Stretching zero-point energy of CsOH

Consider the 2 bonds of CsOH, leaving out all other motion: 1 is Cs–O (2.420 Å, a = 1.17 Å⁻¹); 2 is O–H (0.958 Å, a = 2.34 Å⁻¹). With Δrᵢ a bond's extension and aᵢ its Morse parameter, let xᵢ = aᵢΔrᵢ ∈ ℝ, pᵢ = −i∂/∂xᵢ and yᵢ = 1 − exp(−xᵢ). Wilson's kinetic matrix and B3LYP/def2-TZVPP force constants, rounded and without couplings under 0.4%, give symmetric matrices g and f. In cm⁻¹, H = p·gp + y·fy, with

p·gp = 1.62p₁² + 97.4p₂² − 5.8p₁p₂,
y·fy = 23100y₁² + 38700y₂² + 1400y₁y₂.

Bound its lowest eigenvalue E. All claims are about this model, not about experiment.

Bounds, including any figure marked "at least" or "at most", are rounded outwards (lower ones down, upper ones up); within lower bounds, ε and d·η/2 are rounded up, and the bonds' energies down, while the full N is shrunk slightly. The percentages below come from the printed numbers.

Uncoupled, each bond would be a Morse oscillator with energy √(gᵢᵢfᵢᵢ) − gᵢᵢ/4, in all 193.043 + 1917.139 = 2110.182. Since |2gᵢⱼpᵢpⱼ| ≤ ε(gᵢᵢpᵢ² + gⱼⱼpⱼ²) for ε = |gᵢⱼ|/√(gᵢᵢgⱼⱼ), and likewise for f, paying for the cross terms leaves the shares (0.769, 0.769) of the gᵢᵢ and (0.976, 0.976) of the fᵢᵢ. So E ≥ 167.27 + 1663.26 = 1830.53, and with one quantum in bond 1 the next level is at least 2163.23.

Completing a square with any vector field F(x) gives p·gp ≥ div F − F·g⁻¹F. Take F = N(y − η) for a matrix N with diagonal d, so that div F = Σdᵢ(1 − yᵢ), and put η = f⁻¹d/2. What remains is a quadratic form, and

E ≥ tr N − d·η/2 whenever f − Nᵀg⁻¹N ⪰ 0.

For N = diag(129.8, 1856.8) that matrix has the pivots 12100, 2.84, and E ≥ 1986.6 − 22.38. The choice N = √(gf) makes the matrix vanish. Its trace is half the sum of the harmonic frequencies 376.4, 3881.9, which before their rounding is at least 2129.1788. It has d = (188.21, 1940.97) and η = (0.00332, 0.0250), whose unrounded values give d·η/2 ≤ 24.5909. A rounded version that passes the test exactly is N = [188.2, −52.18; 0.56, 1940.97], which gives 2104.579.

From above, take the product of exp(−bᵢ(1 − mᵢ)xᵢ + bᵢyᵢ), with b = (119.4, 19.93) and means ⟨y⟩ = m = (0.00343, 0.025). Its energy is 1042.71 (kinetic) + 1043.03 (variances) + 24.58 (m·fm). Ritz's method multiplies it by polynomials in y. Each distance below is to the best opposite bound, 2104.5894 or 2104.5969, relative to the anharmonic correction 24.5909.

method | bound | distance | time
N diagonal | ≥ 1964.22 | 571% | 20 ms
N full (4 entries) | ≥ 2104.5879 | 0.037% | 1 ms
degree 0 (1 function) | ≤ 2110.4 | 24% | 10 ms
degree 2 (6 functions) | ≤ 2104.75 | 0.65% | 20 ms
degree 4 (15 functions) | ≤ 2104.5988 | 0.038% | 10 ms
degree 6 (28 functions) | ≤ 2104.5969 | 0.030% | 20 ms

Temple's inequality, with the variance 0.4388 at degree 6 and the next level's bound 2163.23, gives E ≥ 2104.5894. That beats the full N. So 2104.5894 ≤ E ≤ 2104.5969 for CsOH, and the uncoupled value is too high by at least 5.5.

Relative to the diagonal, bonds 1 and 2 are coupled by −0.231 in g and 0.023 in f, and their y's have correlation −0.074 in the Ritz state. Ignoring it costs at most 150 from below (N diagonal) and at most 5.9 from above (a product).

For other masses, recalculate the full N, and the Ritz value at degree 6 with b and m adapted to the new g. A deuteron on bond 2 makes g₂₂ = 51.64 and 1583.838 ≤ E ≤ 1583.855.

Gaps and ratios use the printed bounds unless stated. Intermediate decimals and uncertified values are each rounded from full precision. The final lower bound is from Temple's inequality. The rounded N that is printed proves less.